Raising a lower bound a few operators at a time: 4 electrons in 7 orbitals of triplet dinitrogen trioxide with the three bonds at N3 in one plane

Triplet dinitrogen trioxide (N₂O₃, SMILES O=N[N+](=O)[O-], with its heavy atoms numbered from the left), with the three bonds at N3 in one plane. Bond lengths in Å: O1–N2, N3–O4 1.19; N3–O5 1.20. We keep 4 electrons in 7 localized ROHF/6-31G orbitals of the triplet, and freeze the other 34. Filled in the mean field: 1 = π(N3–O4). Half filled: 2 = π*(O1–N2), 3 = π*′(O1–N2). Empty: 4 = π*(O4–N3–O5), 5 = outer π(O1–N2), 6 = outer π′(O1–N2), 7 = outer p(O4). Outer orbitals lie beyond the valence shells.

Let a_p and b_p remove an up and a down electron from orbital p, and E_pq = a_p†a_q + b_p†b_q. Then H = Σ h_pq E_pq + ½ Σ (pq|rs) (E_pq E_rs − δ_qr E_ps) is defined by these rounded integrals, with h_pq = h_qp and (pq|rs) = (qp|rs) = (rs|pq). Any others are set to zero. That can drop small repulsion integrals. With that and the rounding, this H is only a model of the active space. Energies are in millihartree.
h11 = −1739, h22 = −1479, h33 = −1429, h44 = −1285, h55 = −162, h66 = −207, h77 = −250, h13 = 3, h14 = −26, h15 = −25, h17 = 140, h26 = 98, h34 = −18, h35 = 93, h37 = 42, h45 = −4, h47 = 43, h57 = 70
(11|11) = 601, (11|22) = 224, (11|33) = 246, (11|44) = 486, (11|55) = 216, (11|66) = 212, (11|77) = 545, (22|22) = 561, (22|33) = 476, (22|44) = 265, (22|55) = 418, (22|66) = 429, (22|77) = 192, (33|33) = 547, (33|44) = 284, (33|55) = 421, (33|66) = 409, (33|77) = 214, (44|44) = 527, (44|55) = 246, (44|66) = 232, (44|77) = 399, (55|55) = 392, (55|66) = 353, (55|77) = 189, (66|66) = 408, (66|77) = 193, (77|77) = 560
(13|13) = 14, (14|14) = 142, (15|15) = 5, (17|17) = 99, (23|23) = 22, (24|24) = 5, (25|25) = 9, (26|26) = 67, (34|34) = 32, (35|35) = 66, (36|36) = 11, (37|37) = 5, (45|45) = 12, (47|47) = 54, (56|56) = 18
(11|13) = 49, (11|14) = 83, (11|15) = 20, (11|17) = −117, (11|26) = −8, (11|34) = 52, (11|37) = −26, (11|45) = −18, (11|47) = −82, (11|57) = −24, (22|13) = −24, (22|14) = −30, (22|15) = 6, (22|17) = −12, (22|26) = −108, (22|34) = −56, (22|35) = −96, (22|37) = −9, (22|45) = 20, (22|47) = 6, (22|57) = 14, (33|13) = −28, (33|14) = −22, (33|17) = −14, (33|26) = −88, (33|34) = −76, (33|35) = −103, (33|37) = −12, (33|45) = 30, (33|57) = 13, (44|13) = 11, (44|14) = −46, (44|15) = 25, (44|17) = −80, (44|26) = −18, (44|34) = 42, (44|35) = −13, (44|37) = −13, (44|45) = −32, (44|47) = −21, (44|57) = −19, (55|13) = −21, (55|14) = −26, (55|17) = −8, (55|26) = −60, (55|34) = −46, (55|35) = −62, (55|37) = −6, (55|45) = 16, (55|47) = 5, (55|57) = 12, (66|13) = −18, (66|14) = −12, (66|17) = −7, (66|26) = −52, (66|34) = −49, (66|35) = −57, (66|37) = −7, (66|45) = 17, (66|57) = 9, (77|13) = 55, (77|14) = 130, (77|15) = 12, (77|17) = −104, (77|26) = −4, (77|34) = 47, (77|37) = −26, (77|45) = −6, (77|47) = −90, (77|57) = −21
(13|14) = 36, (13|17) = −20, (13|26) = 6, (13|34) = 12, (13|35) = 7, (13|37) = −5, (13|47) = −20, (14|15) = −6, (14|17) = −52, (14|34) = 9, (14|35) = 4, (14|37) = −16, (14|45) = 19, (14|47) = −66, (15|17) = −8, (15|35) = −5, (15|45) = −4, (17|34) = −17, (17|37) = 20, (17|47) = 63, (17|57) = 5, (23|24) = −5, (23|25) = −5, (23|36) = −6, (23|56) = 15, (24|56) = −4, (25|36) = 8, (26|34) = 19, (26|35) = 50, (26|37) = 4, (26|45) = −11, (26|57) = −4, (34|35) = 26, (34|45) = −12, (34|47) = −11, (34|57) = −7, (35|37) = 5, (35|45) = −15, (35|57) = −5, (37|47) = 15, (45|47) = −5, (45|57) = 4

E₀ is the lowest energy of this finite-basis H for 4 electrons with total spin 1. ⟨H⟩ is linear in the moments γ_pq = ⟨E_pq⟩ and Γ(pq|rs) = ⟨E_pq E_rs⟩ − δ_qr γ_ps, the spin-free one- and two-electron reduced density matrices (RDMs). As H is real, we can take the state to be real, with γ_pq = γ_qp and Γ(pq|rs) = Γ(rs|pq) = Γ(qp|sr). Minimizing ⟨H⟩ over all values of the moments that meet a chosen set of necessary conditions is a semidefinite program, and gives a lower bound (the variational 2-RDM method, or bootstrap).

Our operators are the excitations E_pq, the triplet excitations M_pq = √6 b_p†a_q, the singlet pairs S_pq = b_q a_p + b_p a_q, the triplet pairs T_pq = √6 a_q a_p, the hole pairs S† and T†, and c_p = √2 a_p and c†. The square roots only clear fractions. Averaging a state over all directions of its spin leaves γ and Γ unchanged, so we always do so, for trial states too. Then γ and Γ determine the averages of our operators' products. Normal ordering gives
⟨E_pq†E_rs⟩ = δ_pr γ_qs + Γ(qp|rs)
⟨M_pq†M_rs⟩ = 3δ_pr γ_qs − Γ(qp|rs) − 2Γ(qs|rp)
⟨S_pq†S_rs⟩ = Γ(pr|qs) + Γ(ps|qr)
For holes, add 2δ_pq w_rs + 2δ_rs w_pq − δ_ps w_rq − δ_rq w_ps to each Γ(pq|rs), where w = δ − γ.

The N-representability conditions that we impose are:
- Sum rules, two for the number of electrons and one for the total spin: Σ γ_pp = 4, Σ_r Γ(pq|rr) = 3γ_pq and Σ Γ(pq|qp) = −4.
- Box bounds: 0 ≤ γ_pp ≤ 2, 0 ≤ Γ(pp|qq) ≤ 4, and any other γ is within ±1 and Γ within ±2.
- ⟨A†A⟩ ≥ 0 for each single operator A above.
- The square O†O has ⟨O†O⟩ ≥ 0 for every real combination O of the operators in a chosen basis, so that their moment matrix ⟨A†B⟩ is positive semidefinite. It has a block for each type of operator, and the constant 1 counts as type E. Complete blocks give the P (S, T), Q (S†, T†) and G (E, M) conditions.

This H is small enough to diagonalize, so we do that first. To make a trial state, we take the main kets of the exact lowest state, and optimize and round their amplitudes. This trial state, which we don't normalize, gives an upper bound. In its kets, pq creates the singlet pair a_p†b_q† + a_q†b_p†, pp creates a_p†b_p†, and a lone p creates a_p†.
ψ = 500|11 2 3⟩ − 79|44 2 3⟩ + 25|33 2 4⟩ − 19|34 1 2⟩ + 15|47 2 3⟩ − 15|77 2 3⟩ − 13|33 1 2⟩ + 9|11 5 6⟩ − 7|33 2 7⟩ + 6|11 4 6⟩ − 6|14 2 3⟩ − 6|17 2 3⟩ − 5|44 1 2⟩ + 5|47 1 2⟩ − 3|77 1 2⟩ − 2|13 2 5⟩ + 2|57 2 3⟩
Its energy is U ≈ −4437.817, and its correlation energy, counted from its first ket, is 33. The orbitals hold 1.94, 1.00, 1.00, 0.06, 0.00, 0.00 and 0.00 electrons. By the gap we mean U minus the lower bound, and by a gain or loss a rise or fall of the lower bound. We also solve with complete blocks beforehand, and use that bound and E₀ to judge our progress and decide when to stop.

We start with the operators that come nearest to annihilating ψ, those whose ⟨A†A⟩ in ψ is under 0.5 times its average over all states with this number and spin:
Block E: all but the constant, E11, E21, E22, E31, E33, E41, E42, E43, E51, E52, E53, E61, E62, E63, E71, E72 and E73
Block M: all but M21, M22, M23, M31, M32, M33, M41, M42, M43, M51, M52, M53, M61, M62, M63, M71, M72 and M73
Block S: all but S11, S12 and S13
Block S†: S11†, S12†, S13†, S14†, S15†, S16†, S17†, S22†, S23†, S33†
Block T: all but T12, T13 and T23
Block T†: T12†, T13†, T14†, T15†, T16†, T17†
Block c: c4, c5, c6, c7
Block c†: c1†
The bound is then −6295.

At each step we look for single operators or small groups that would rule out the current minimizer, and shortlist them, mainly by cheap estimates that use ψ. We try each candidate by solving again, and keep the one that raises the bound most per operator. Those that we show or work through are picked afterwards: the winner, and a sample that favours large gains and violations. Choices are made before rounding, and ties or very near ties are broken arbitrarily. Gains, losses and computed bounds follow from the rounded gaps, so a very small gain or loss shows as zero. Moments, matrix entries, weights and other diagnostics are each rounded from unrounded values, so they can disagree in the last digits, or show as zero when small. Numbers are computed in floating point unless they are called proved. Proved bounds are rounded outwards, and the windows between them come from the printed numbers, as do percentages. By the minimizer we mean the optimal moments, taken near their analytic centre if they aren't unique.

In tables, O combines the new operators, and perhaps some already in the basis, so that its square has a negative average at the minimizer.

Steps 1 to 7, showing only what we keep:
step | gap | add | O | ⟨O†O⟩ | in ψ | gain
1 | 1857 | S11 | S11 − 0.7 S47 + 0.7 S77 | −11 | 3.5 | 984
2 | 873 | S13 | S13 − 0.8 S47 + 0.8 S77 | −12 | 0.9 | 347
3 | 526 | T23 | T23 − T56 | −8.0 | 1.9 | 280
4 | 245.6 | T13 | T13 + 0.8 T35 + 0.8 T45 | −11 | 2.9 | 100.8
5 | 144.8 | T12 | T36 + 0.6 T12 | −1.6 | 1.0 | 34.3
6 | 110.5 | E11, E22, E33 | E11 − E22 − 0.9 E33 + 0.9 E44 | −5.3 | 0.03 | 94.4
7 | 16.11 | S44† | S11† + 0.2 S44† | −0.089 | 0.028 | 3.91

The dual solution is a certificate: it writes ⟨H⟩ as the bound plus nonnegative terms, such as weighted squares. A term's slack is its value in ψ, so the slacks add up to the gap and show where the bound, or ψ, falls short. In a tight certificate, an operator's square can therefore have a large weight only if the operator nearly annihilates ψ. A certificate's split into squares isn't unique, so squares that we quote in different places can come from different splits.

Step 8. The gap is 12.20. We try 27 candidates, and show 9.
Slack in each block or other part of the certificate, leaving out any that rounds to zero: E 1.9, M 0.8, S 5.1, S† 1.5, T 2.8, T† 0.1.
(a) The minimizer has Γ(13|14) = −0.17 (−0.05 in ψ; coefficient 72 in ⟨H⟩, counting every term with this moment) and Γ(13|34) = −0.25 (−0.04 in ψ; coefficient 24 in ⟨H⟩). For A = M14, B = M31, C = M41 and D = M33,
⟨A†A⟩ = 3γ44 − 2Γ(11|44) − Γ(14|41) = 0.206
⟨A†B⟩ = −3Γ(13|14) = 0.50, ⟨B†B⟩ = 3γ11 − 2Γ(11|33) − Γ(13|31) = 2.89
⟨A†C⟩ = −3Γ(14|14) = 1.00, ⟨B†C⟩ = −2Γ(11|34) − Γ(13|41) = −0.08, ⟨C†C⟩ = 3γ11 − 2Γ(11|44) − Γ(14|41) = 5.73
⟨A†D⟩ = −2Γ(13|34) − Γ(14|33) = 0.53, ⟨B†D⟩ = 3γ13 − 3Γ(13|33) = −0.02, ⟨C†D⟩ = −2Γ(13|34) − Γ(14|33) = 0.53, ⟨D†D⟩ = 3γ33 − 3Γ(33|33) = 2.97
So O = A − 0.2B − 0.2C − 0.1D has ⟨O†O⟩ = −0.11, against 0.095 in ψ.
Adding M31, M33 and M41 gains 6.52, and separately they gain 1.27, 0.16 and 0.97.
(b) The minimizer has Γ(13|14) = −0.17 (−0.05 in ψ; coefficient 72 in ⟨H⟩) and Γ(11|11) = 1.898 (1.931 in ψ). For A = S11†, B = S34† and C = S44†,
⟨A†A⟩ = 4 − 4γ11 + 2Γ(11|11) = 0.12
⟨A†B⟩ = 2Γ(13|14) = −0.34, ⟨B†B⟩ = 2 − γ33 − γ44 + Γ(33|44) + Γ(34|43) = 1.05
⟨A†C⟩ = 2Γ(14|14) = −0.66, ⟨B†C⟩ = −2γ34 + 2Γ(34|44) = −0.06, ⟨C†C⟩ = 4 − 4γ44 + 2Γ(44|44) = 3.81
So O = A + 0.3B + 0.2C has ⟨O†O⟩ = −0.11, against 0.057 in ψ.
Adding S34† gains 3.86.
Gains from other candidates: E21 → 0.03; E31 → 1.37; E43 → 0.87; M33 → 0.16; M33 and M41 → 2.07; S12 → 0.49; S77† → 0.43.
We keep S34†, which puts a singlet pair into π*′(O1–N2) and π*(O4–N3–O5). The new certificate has S34† in the square of S11† + 0.51 S13† + 0.26 S14† + 0.2 S34† + …, with weight 59, and its cross terms with S34† supply 48 of the coefficient 72 of Γ(13|14) in ⟨H⟩.

Step 9. The gap is 8.34. We try 29 candidates, and show 9.
Terms with most slack, taking at most one from each block: the square of S11† + 0.55 S14† + 0.52 S13† − 0.28 S17† + … with weight 70 has 1.7; the square of S47 − 0.63 S77 + 0.34 S37 − 0.33 S34 + … with weight 134 has 1.3; the square of T36 + 0.06 T16 − 0.03 T56 + 0.03 T12 + … with weight 192 has 0.5.
The off-diagonal moments that lower the minimizer's energy most, relative to ψ, are Γ(11|13) = −0.08 (−0.03 in ψ; coefficient 98 in ⟨H⟩), Γ(14|14) = −0.339 (−0.305 in ψ; coefficient 142 in ⟨H⟩), Γ(13|34) = −0.23 (−0.04 in ψ; coefficient 24 in ⟨H⟩) and Γ(22|34) = 0.044 (0.011 in ψ; coefficient −112 in ⟨H⟩).
The minimizer has γ13 = −0.09 (−0.03 in ψ; coefficient 6 in ⟨H⟩) and γ17 = −0.035 (−0.025 in ψ; coefficient 280 in ⟨H⟩). For A = M17, B = M11, C = M13 and D = M71,
⟨A†A⟩ = 3γ77 − 2Γ(11|77) − Γ(17|71) = 0.0181
⟨A†B⟩ = 3γ17 − 3Γ(11|17) = −0.0071, ⟨B†B⟩ = 3γ11 − 3Γ(11|11) = 0.0181
⟨A†C⟩ = 3γ37 − 2Γ(11|37) − Γ(13|71) = −0.0157, ⟨B†C⟩ = 3γ13 − 3Γ(11|13) = −0.0139, ⟨C†C⟩ = 3γ33 − 2Γ(11|33) − Γ(13|31) = 0.097
⟨A†D⟩ = −3Γ(17|17) = 0.217, ⟨B†D⟩ = −3Γ(11|17) = 0.097, ⟨C†D⟩ = −3Γ(13|17) = −0.057, ⟨D†D⟩ = 3γ11 − 2Γ(11|77) − Γ(17|71) = 5.78
So O = A + 0.8B + 0.2C − 0.05D has ⟨O†O⟩ = −0.0024, against 0.0050 in ψ.
Adding M71 gains 0.06.
Other candidates:
add | O | ⟨O†O⟩ | in ψ | gain
E31 | E26 + 0.8 E34 + 0.3 E31 | −0.045 | 0.066 | 0.71
E42 | E12 + 0.05 E42 | −0.0025 | 0.032 | 0.13
M33, M41 | M14 − 0.2 M41 − 0.1 M33 | −0.040 | 0.037 | 2.36
S12 | S24 + S36 + 0.2 S12 | −0.040 | 0.047 | 0.65
S37†, S47†, S77† | S11† + 0.2 S44† + 0.1 S34† − 0.1 S47† − 0.04 S37† + 0.04 S77† | −0.013 | 0.011 | 1.71
S47† | S11† + 0.2 S44† + 0.12 S34† − 0.08 S47† | −0.0081 | 0.013 | 0.94
S77† | S11† + 0.18 S44† + 0.1 S34† + 0.03 S77† | −0.0028 | 0.010 | 0.49
T47† | T14† + 0.5 T13† − 0.3 T17† + 0.03 T47† | −0.0040 | 0.012 | 0.01
We keep M33 and M41. To see why M14 and M41 go together, note that M14|44 2 3⟩ = −M41|11 2 3⟩. These kets have amplitudes −79 and 500 in ψ, so they cancel in M14 − 0.16 M41. Its square averages to 0.017 in ψ, against 0.16 for M14 alone.

Step 10. The gap is 5.98. We try 26 candidates, and show 7.
Slack by part: E 0.5, M 1.1, S 1.1, S† 1.7, T 1.6.
Terms with most slack: the square of S11† + 0.5 S14† + 0.4 S13† − 0.3 S17† + … with weight 76 has 1.5; the square of M77 − 0.99 M14 + 0.55 M11 + 0.3 M74 + … with weight 53 has 0.8.
(a) The minimizer has Γ(12|27) = −0.06 (0.01 in ψ; coefficient 0 in ⟨H⟩) and γ47 = −0.015 (−0.011 in ψ; coefficient 86 in ⟨H⟩). For A = M17, B = M14, C = M22 and D = M41,
⟨A†A⟩ = 3γ77 − 2Γ(11|77) − Γ(17|71) = 0.0191
⟨A†B⟩ = 3γ47 − 2Γ(11|47) − Γ(14|71) = −0.0450, ⟨B†B⟩ = 3γ44 − 2Γ(11|44) − Γ(14|41) = 0.172
⟨A†C⟩ = −2Γ(12|27) − Γ(17|22) = 0.138, ⟨B†C⟩ = −2Γ(12|24) − Γ(14|22) = 0.121, ⟨C†C⟩ = 3γ22 − 3Γ(22|22) = 2.96
⟨A†D⟩ = −3Γ(14|17) = −0.214, ⟨B†D⟩ = −3Γ(14|14) = 0.935, ⟨C†D⟩ = −2Γ(12|24) − Γ(14|22) = 0.12, ⟨D†D⟩ = 3γ11 − 2Γ(11|44) − Γ(14|41) = 5.78
So O = A + 0.7B − 0.07C − 0.07D has ⟨O†O⟩ = −0.0085, against 0.016 in ψ.
Adding M22 gains 0.06. The new minimizer satisfies this square mainly by moving Γ(12|27) from −0.06 to 0.04.
(b) The minimizer has Γ(13|26) = −0.10 (0.00 in ψ; coefficient 12 in ⟨H⟩) and Γ(12|27) = −0.06 (0.01 in ψ; coefficient 0 in ⟨H⟩). For A = S36, B = S27 and C = S12,
⟨A†A⟩ = Γ(33|66) + Γ(36|63) = 0.000
⟨A†B⟩ = Γ(23|76) + Γ(26|73) = 0.000, ⟨B†B⟩ = Γ(22|77) + Γ(27|72) = 0.002
⟨A†C⟩ = Γ(13|26) + Γ(16|23) = −0.110, ⟨B†C⟩ = Γ(12|27) + Γ(17|22) = −0.08, ⟨C†C⟩ = Γ(11|22) + Γ(12|21) = 0.94
So O = A + 0.7B + 0.2C has ⟨O†O⟩ = −0.028, against 0.036 in ψ.
Adding S12 gains 0.53.
Gains from other candidates: E31 → 0.53; E43 → 0.09; E71 → 0.08; M31 → 0.92; S47† → 0.81.
We keep M31, which moves an electron from π(N3–O4) to π*′(O1–N2) and flips its spin.

Step 11. The gap is 5.06. We try 29 candidates, and show 10.
Off the diagonal, the energy is lowered most by Γ(11|13) = −0.053 (−0.025 in ψ; coefficient 98 in ⟨H⟩), γ17 = −0.032 (−0.025 in ψ; coefficient 280 in ⟨H⟩) and Γ(17|17) = −0.072 (−0.058 in ψ; coefficient 99 in ⟨H⟩).
add | O | ⟨O†O⟩ | in ψ | gain
E21 | E27 + 0.1 E21 | −0.015 | 0.0094 | 0.07
E31 | E26 + 0.1 E31 | −0.0065 | 0.010 | 0.49
E42 | E12 − 0.9 E36 − 0.3 E32 + 0.1 E42 | −0.0037 | 0.036 | 0.15
E63 | E24 + 0.9 E23 + 0.9 E25 − 0.06 E63 | −0.0022 | 0.050 | 0.02
E71 | E17 + 0.19 E33 + 0.17 E14 − 0.07 E11 − 0.07 E44 + 0.034 E71 | −0.00030 | 0.00087 | 0.07
M32 | M16 − 0.1 M32 | −0.012 | 0.020 | 0.26
S12 | S27 + 0.8 S36 + 0.2 S12 | −0.040 | 0.036 | 0.51
S27† | S12† + 0.5 S23† + 0.1 S27† | −0.0043 | 0.047 | 0.01
S47† | S11† + 0.3 S33† + 0.16 S44† + 0.1 S34† − 0.07 S47† | −0.0075 | 0.0051 | 0.65
S47†, S77† | S11† + 0.3 S33† + 0.16 S44† + 0.1 S34† − 0.1 S47† + 0.04 S77† | −0.011 | 0.0053 | 1.06
We keep S47†, which puts a singlet pair into π*(O4–N3–O5) and outer p(O4).

Step 12. The gap is 4.41. We try 28 candidates, and show 10.
Slack by part: E 0.68, M 0.90, S 0.82, S† 0.62, T 1.39.
Terms with most slack: the square of T56 + 0.52 T46 − 0.1 T67 + 0.08 T16 + … with weight 397 has 0.5; the square of S14† + 0.79 S11† + 0.35 S13† − 0.29 S17† + … with weight 102 has 0.5.
(a) The minimizer has Γ(12|27) = −0.09 (0.01 in ψ; coefficient 0 in ⟨H⟩) and Γ(24|42) = −0.059 (−0.029 in ψ; coefficient 5 in ⟨H⟩). For A = S27, B = S24 and C = S12,
⟨A†A⟩ = Γ(22|77) + Γ(27|72) = 0.000
⟨A†B⟩ = Γ(22|47) + Γ(24|72) = −0.001, ⟨B†B⟩ = Γ(22|44) + Γ(24|42) = 0.003
⟨A†C⟩ = Γ(12|27) + Γ(17|22) = −0.11, ⟨B†C⟩ = Γ(12|24) + Γ(14|22) = −0.10, ⟨C†C⟩ = Γ(11|22) + Γ(12|21) = 0.94
So O = A + 0.8B + 0.2C has ⟨O†O⟩ = −0.038, against 0.031 in ψ.
Adding S12 gains 0.50.
(b) The minimizer has Γ(12|27) = −0.09 (0.01 in ψ; coefficient 0 in ⟨H⟩) and Γ(24|42) = −0.059 (−0.029 in ψ; coefficient 5 in ⟨H⟩). For A = E27, B = E24 and C = E21,
⟨A†A⟩ = γ77 + Γ(27|72) = 0.000
⟨A†B⟩ = γ47 + Γ(24|72) = 0.000, ⟨B†B⟩ = γ44 + Γ(24|42) = 0.003
⟨A†C⟩ = γ17 + Γ(12|27) = −0.11, ⟨B†C⟩ = γ14 + Γ(12|24) = −0.10, ⟨C†C⟩ = γ11 + Γ(12|21) = 0.93
So O = A + 0.8B + 0.2C has ⟨O†O⟩ = −0.037, against 0.031 in ψ.
Adding E21 gains 0.06.
(c) The minimizer has Γ(13|26) = −0.09 (0.00 in ψ; coefficient 12 in ⟨H⟩). For A = E26 and B = E31,
⟨A†A⟩ = γ66 + Γ(26|62) = 0.0016
⟨A†B⟩ = Γ(13|26) = −0.090, ⟨B†B⟩ = γ11 + Γ(13|31) = 0.99
So O = A + 0.1B has ⟨O†O⟩ = −0.0065, against 0.010 in ψ.
Adding E31 gains 0.49.
Gains from other candidates: E52 → 0.05; M32 → 0.25; M43 → 0.07; M71 → 0.31; S24† → 0.00; S27† → 0.00; S77† → 0.41.
We keep S12, which takes a singlet pair from π(N3–O4) and π*(O1–N2).

Step 13. The gap is 3.91. We try 28 candidates, and show 7.
add | O | ⟨O†O⟩ | in ψ | gain
E21 | E24 + 0.7 E23 + 0.1 E21 | −0.0086 | 0.040 | 0.04
E31, E41, E71 | E14 + E35 + 0.2 E41 + 0.1 E31 + 0.03 E11 − 0.03 E71 | −0.0078 | 0.0059 | 0.41
E41 | E35 + 0.6 E14 + 0.1 E41 + 0.02 E11 | −0.0023 | 0.0023 | 0.09
E62 | E35 − 0.2 E47 − 0.09 E22 + 0.044 E11 + 0.03 E62 | −0.00023 | 0.00028 | 0.16
E63 | E24 + E25 + 0.8 E23 − 0.06 E63 | −0.0023 | 0.047 | 0.03
M71 | M14 − M17 − 0.2 M41 − 0.1 M31 − 0.07 M33 + 0.07 M71 | −0.0086 | 0.012 | 0.31
S77† | S11† + 0.3 S33† + 0.16 S44† + 0.1 S34† − 0.06 S47† + 0.04 S77† | −0.0047 | 0.0022 | 0.40
We keep S77†, which puts a singlet pair into outer p(O4).

Step 14. The gap is 3.51. We try 27 candidates, and show 11.
(a) The minimizer has Γ(24|42) = −0.060 (−0.029 in ψ; coefficient 5 in ⟨H⟩) and γ34 = 0.003 (0.011 in ψ; coefficient −36 in ⟨H⟩). For A = E24, B = E23 and C = E21,
⟨A†A⟩ = γ44 + Γ(24|42) = 0.003
⟨A†B⟩ = γ34 + Γ(23|42) = −0.0025, ⟨B†B⟩ = γ33 + Γ(23|32) = 0.003
⟨A†C⟩ = γ14 + Γ(12|24) = −0.065, ⟨B†C⟩ = γ13 + Γ(12|23) = −0.039, ⟨C†C⟩ = γ11 + Γ(12|21) = 0.93
So O = A + 0.8B + 0.1C has ⟨O†O⟩ = −0.0090, against 0.042 in ψ.
Adding E21 gains 0.03.
(b) The minimizer has Γ(13|17) = 0.030 (0.014 in ψ; coefficient −40 in ⟨H⟩) and Γ(17|17) = −0.066 (−0.058 in ψ; coefficient 99 in ⟨H⟩). For A = M17, B = M31, C = M41 and D = M71,
⟨A†A⟩ = 3γ77 − 2Γ(11|77) − Γ(17|71) = 0.01382
⟨A†B⟩ = −3Γ(13|17) = −0.0891, ⟨B†B⟩ = 3γ11 − 2Γ(11|33) − Γ(13|31) = 2.91
⟨A†C⟩ = −3Γ(14|17) = −0.1704, ⟨B†C⟩ = −2Γ(11|34) − Γ(13|41) = 0.02, ⟨C†C⟩ = 3γ11 − 2Γ(11|44) − Γ(14|41) = 5.78
⟨A†D⟩ = −3Γ(17|17) = 0.1981, ⟨B†D⟩ = −2Γ(11|37) − Γ(13|71) = 0.03, ⟨C†D⟩ = −2Γ(11|47) − Γ(14|71) = 0.00, ⟨D†D⟩ = 3γ11 − 2Γ(11|77) − Γ(17|71) = 5.79
So O = A + 0.03B + 0.03C − 0.03D has ⟨O†O⟩ = −0.00062, against 0.0013 in ψ.
Adding M71 gains 0.27.
Gains from other candidates: E31 → 0.10; E31, E41 and E71 → 0.35; E41 → 0.10; E62 → 0.17; M22 → 0.03; M43 → 0.04; S27† → 0.00; S37† → 0.19; S55† → 0.00.
We keep M71, which moves an electron from π(N3–O4) to outer p(O4) and flips its spin.

Step 15. The gap is 3.24. We try 24 candidates, and show 6.
Slack by part: E 0.49, M 0.65, S 0.81, S† 0.32, T 0.97.
Terms with most slack: the square of T56 + 0.51 T46 − 0.09 T67 − 0.06 T25 + … with weight 437 has 0.45; the square of M14 − 0.67 M17 − 0.19 M41 + 0.18 M11 + … with weight 59 has 0.33.
Off the diagonal, the energy is lowered most by Γ(11|13) = −0.045 (−0.025 in ψ; coefficient 98 in ⟨H⟩), Γ(11|34) = −0.011 (0.003 in ψ; coefficient 104 in ⟨H⟩) and Γ(26|35) = −0.029 (−0.017 in ψ; coefficient 100 in ⟨H⟩).
add | O | ⟨O†O⟩ | in ψ | gain
E21 | E24 + 0.8 E23 + 0.1 E21 | −0.0079 | 0.042 | 0.03
E41 | E35 − 0.9 E37 + 0.7 E14 − 0.3 E34 + 0.14 E41 | −0.0063 | 0.0053 | 0.12
E43 | E26 − 0.15 E33 + 0.1 E13 + 0.077 E11 + 0.06 E44 + 0.04 E43 | −0.00016 | 0.0014 | 0.14
E62 | E35 − 0.2 E47 + 0.1 E13 − 0.1 E33 + 0.05 E11 + 0.03 E62 | −0.00033 | 0.00050 | 0.19
E63 | E24 + E25 + 0.8 E23 − 0.06 E63 | −0.0018 | 0.047 | 0.03
M43 | M17 + 0.03 M31 + 0.03 M41 − 0.03 M71 + 0.02 M43 | −0.00058 | 0.0013 | 0.22
We keep M43, which moves an electron from π*′(O1–N2) to π*(O4–N3–O5) and flips its spin.

Step 16. The gap is 3.02. We try 25 candidates, and show 7.
add | O | ⟨O†O⟩ | in ψ | gain
E21 | E24 + 0.7 E23 + 0.1 E21 | −0.0094 | 0.040 | 0.04
E41 | E35 + 0.6 E14 − 0.1 E34 + 0.1 E41 + 0.04 E33 | −0.0023 | 0.0019 | 0.07
E42 | E16 + E36 + 0.7 E12 − 0.5 E32 − 0.02 E42 | −0.00019 | 0.012 | 0.00
E43 | E26 − 0.17 E33 + 0.11 E13 + 0.09 E11 + 0.07 E44 + 0.04 E43 | −0.00020 | 0.0015 | 0.17
E52 | E36 + 0.9 E16 + 0.7 E12 − 0.4 E32 − 0.03 E52 | −0.00029 | 0.013 | 0.00
E62 | E35 − 0.3 E47 + 0.1 E13 − 0.1 E33 + 0.05 E11 + 0.03 E62 | −0.00037 | 0.00049 | 0.19
M73 | M17 − 0.033 M71 + 0.03 M41 + 0.022 M31 + 0.01 M43 − 0.01 M73 | −0.000080 | 0.00041 | 0.06
We keep E62, which moves an electron from π*(O1–N2) to outer π′(O1–N2). Note that E35|11 5 6⟩ = −E62|11 2 3⟩. These kets have amplitudes 9 and 500 in ψ, so they cancel in E35 + 0.018 E62. Its square averages to 0.000042 in ψ, against 0.00034 for E35 alone.

Step 17. The gap is 2.830. We try 28 candidates, and show 11.
(a) The minimizer has Γ(13|26) = −0.028 (0.000 in ψ; coefficient 12 in ⟨H⟩) and Γ(13|35) = −0.026 (−0.008 in ψ; coefficient 14 in ⟨H⟩). For A = E35, B = E26, C = E31 and D = E62,
⟨A†A⟩ = γ55 + Γ(35|53) = 0.00086
⟨A†B⟩ = Γ(26|53) = −0.00002, ⟨B†B⟩ = γ66 + Γ(26|62) = 0.0011
⟨A†C⟩ = γ15 + Γ(13|35) = −0.020, ⟨B†C⟩ = Γ(13|26) = −0.028, ⟨C†C⟩ = γ11 + Γ(13|31) = 0.98
⟨A†D⟩ = Γ(26|35) = −0.027, ⟨B†D⟩ = Γ(26|26) = −0.002, ⟨C†D⟩ = Γ(13|62) = 0.00, ⟨D†D⟩ = γ22 + Γ(26|62) = 1.01
So O = A + 0.7B + 0.04C + 0.03D has ⟨O†O⟩ = −0.0010, against 0.0017 in ψ.
Adding E31 gains 0.178.
(b) The minimizer has Γ(24|42) = −0.060 (−0.029 in ψ; coefficient 5 in ⟨H⟩) and γ34 = −0.001 (0.011 in ψ; coefficient −36 in ⟨H⟩). For A = E24, B = E23 and C = E21,
⟨A†A⟩ = γ44 + Γ(24|42) = 0.0024
⟨A†B⟩ = γ34 + Γ(23|42) = −0.0021, ⟨B†B⟩ = γ33 + Γ(23|32) = 0.003
⟨A†C⟩ = γ14 + Γ(12|24) = −0.064, ⟨B†C⟩ = γ13 + Γ(12|23) = −0.036, ⟨C†C⟩ = γ11 + Γ(12|21) = 0.93
So O = A + 0.7B + 0.1C has ⟨O†O⟩ = −0.0076, against 0.040 in ψ.
Adding E21 gains 0.033.
Gains from other candidates: E41 → 0.076; E42 → 0.001; E43 → 0.171; E63 → 0.004; E71 → 0.005; E72 → 0.002; M53 → 0.011; M73 → 0.053; S37† → 0.090.
We keep E31, which moves an electron from π(N3–O4) to π*′(O1–N2).

Step 18. The gap is 2.652. We try 24 candidates, and show 10.
(a) The minimizer has Γ(26|34) = −0.028 (−0.012 in ψ; coefficient 38 in ⟨H⟩) and Γ(13|26) = −0.020 (0.000 in ψ; coefficient 12 in ⟨H⟩). For A = E26, B = E15, C = E43 and D = E31,
⟨A†A⟩ = γ66 + Γ(26|62) = 0.00105
⟨A†B⟩ = Γ(15|62) = −0.00002, ⟨B†B⟩ = γ55 + Γ(15|51) = 0.0008
⟨A†C⟩ = Γ(26|34) = −0.0278, ⟨B†C⟩ = Γ(15|34) = 0.0135, ⟨C†C⟩ = γ33 + Γ(34|43) = 0.99
⟨A†D⟩ = Γ(13|26) = −0.0196, ⟨B†D⟩ = Γ(13|15) = 0.001, ⟨C†D⟩ = Γ(13|43) = 0.00, ⟨D†D⟩ = γ11 + Γ(13|31) = 0.98
So O = A − 0.4B + 0.03C + 0.02D has ⟨O†O⟩ = −0.00032, against 0.0010 in ψ.
Adding E43 gains 0.213.
(b) The minimizer has Γ(24|42) = −0.061 (−0.029 in ψ; coefficient 5 in ⟨H⟩) and γ34 = 0.001 (0.011 in ψ; coefficient −36 in ⟨H⟩). For A = E24, B = E23 and C = E21,
⟨A†A⟩ = γ44 + Γ(24|42) = 0.0014
⟨A†B⟩ = γ34 + Γ(23|42) = −0.0014, ⟨B†B⟩ = γ33 + Γ(23|32) = 0.002
⟨A†C⟩ = γ14 + Γ(12|24) = −0.066, ⟨B†C⟩ = γ13 + Γ(12|23) = −0.038, ⟨C†C⟩ = γ11 + Γ(12|21) = 0.93
So O = A + 0.6B + 0.1C has ⟨O†O⟩ = −0.0080, against 0.038 in ψ.
Adding E21 gains 0.035.
Gains from other candidates: E41 → 0.065; E42 → 0.002; E72 → 0.004; M51 → 0.038; M73 → 0.065; S36† → 0.001; S37† → 0.092; S57† → 0.014.
We keep E43, which moves an electron from π*′(O1–N2) to π*(O4–N3–O5).

Step 19. The gap is 2.439. We try 24 candidates, and show 8.
add | O | ⟨O†O⟩ | in ψ | gain
E21 | E24 + 0.7 E23 + 0.1 E21 | −0.0060 | 0.040 | 0.021
E41 | E35 + 0.7 E14 + 0.12 E41 + 0.04 E31 + 0.04 E33 | −0.0022 | 0.0016 | 0.055
E42 | E36 + 0.6 E12 − 0.3 E32 − 0.03 E42 | −0.00060 | 0.010 | 0.007
E53 | E26 − 0.4 E15 + 0.03 E43 + 0.03 E53 | −0.00057 | 0.00051 | 0.208
E71 | E17 + 0.2 E14 + 0.2 E37 + 0.18 E33 − 0.14 E22 + 0.03 E71 | −0.00057 | 0.00028 | 0.012
M22 | M11 − 0.7 M17 − 0.3 M14 − 0.04 M22 − 0.04 M31 + 0.04 M33 | −0.0028 | 0.013 | 0.034
M73 | M17 + 0.17 M14 − 0.028 M71 + 0.012 M31 + 0.01 M43 − 0.01 M73 | −0.000067 | 0.00057 | 0.091
S24† | S23† + 0.7 S12† + 0.02 S24† | −0.00023 | 0.023 | 0.001
We keep E53, which moves an electron from π*′(O1–N2) to outer π(O1–N2). Note that E26|11 5 6⟩ = −E53|11 2 3⟩. These kets have amplitudes 9 and 500 in ψ, so they cancel in E26 + 0.018 E53. Its square averages to 0.00015 in ψ, against 0.00045 for E26 alone.

With 22 operators added, the bound is −4440.048 and the gap is 2.231. We stop here, because little is left to gain in this way.

Gains from completing one block: E → 0.220; M → 0.165; S† → 0.125; T† → 0.000.
Completing every block, which gives all of P, Q and G, would leave a gap of 1.790. Adding the T1 and T2 conditions as well, ⟨O†O + OO†⟩ ≥ 0 for every cubic O, would leave 0.292.

A cheaper search takes the candidate with the highest score per operator at each step, without trying the others. Let −v be the lowest eigenvalue that the candidate's block would have at the minimizer, and s the average in ψ of that eigenvector's square. To offset the factors √6, we divide the violations in blocks M, T and T† by 3 before comparing them. From the same start, each score picks up to 13 operators, and stops sooner if it finds no candidate that fits. These are its picks, and the gap after each:
By the violation v: S11 → 873; S13 → 526; E43 → 418; E31 → 333; E63 → 165.3; E22 → 116.9; E11 → 53.3; E33 → 17.12; S44† → 12.89; S34† → 9.74; S12 → 9.54; E53 → 7.50; S47† → 6.51.
By the relative violation v/(v + s): S13 → 1525; S34† → 1371; E31 → 1210; E43 → 1114; S11 → 327; T23 → 123.7; M32 → 118.7; E33 → 104.9; E11 → 50.0; E22 → 13.37; S44† → 7.36; S47† → 6.39; S77† → 5.78.
By their product v²/(v + s): S11 → 873; S13 → 526; E43 → 418; E31 → 333; E63 → 165.3; E22 → 116.9; E11 → 53.3; E33 → 17.12; S44† → 12.89; S34† → 9.74; E41 → 9.44; S12 → 9.22; S47† → 8.31.
The search above left 5.06 after 13 operators.

The sum-of-squares certificate for the conditions that we chose, rounded to rational numbers and verified in exact arithmetic, proves E₀ ≥ −4440.048. These are some of its main squares:
weight | operator | slack
423 | S17 + 0.51 S47 − 0.27 S77 + 0.24 S37 + … | 0.04
168 | M17 + 0.37 M47 − 0.26 M77 + 0.25 M37 + … | 0.17
108 | S14† + 0.64 S11† + 0.36 S13† − 0.26 S17† + … | 0.23
84 | M14 + 0.18 M11 − 0.17 M41 − 0.11 M37 + … | 0.20
69 | E22 − 0.83 E11 − 0.77 E44 + 0.66 E33 + … | 0.14
22 | S11† + 0.31 S33† + 0.16 S44† + 0.11 S34† + … | 0.04
Since S17 takes an electron from the nearly empty outer p(O4), it nearly annihilates ψ, and its square averages to only 0.0007 there.

With the trial state, we have proved −4440.048 ≤ E₀ ≤ −4437.816, a window of 2.232, or 6.8% of ψ's correlation energy. Our earlier diagonalization gave E₀ ≈ −4438.065, so the lower bound is off by 1.983 and the upper by 0.249.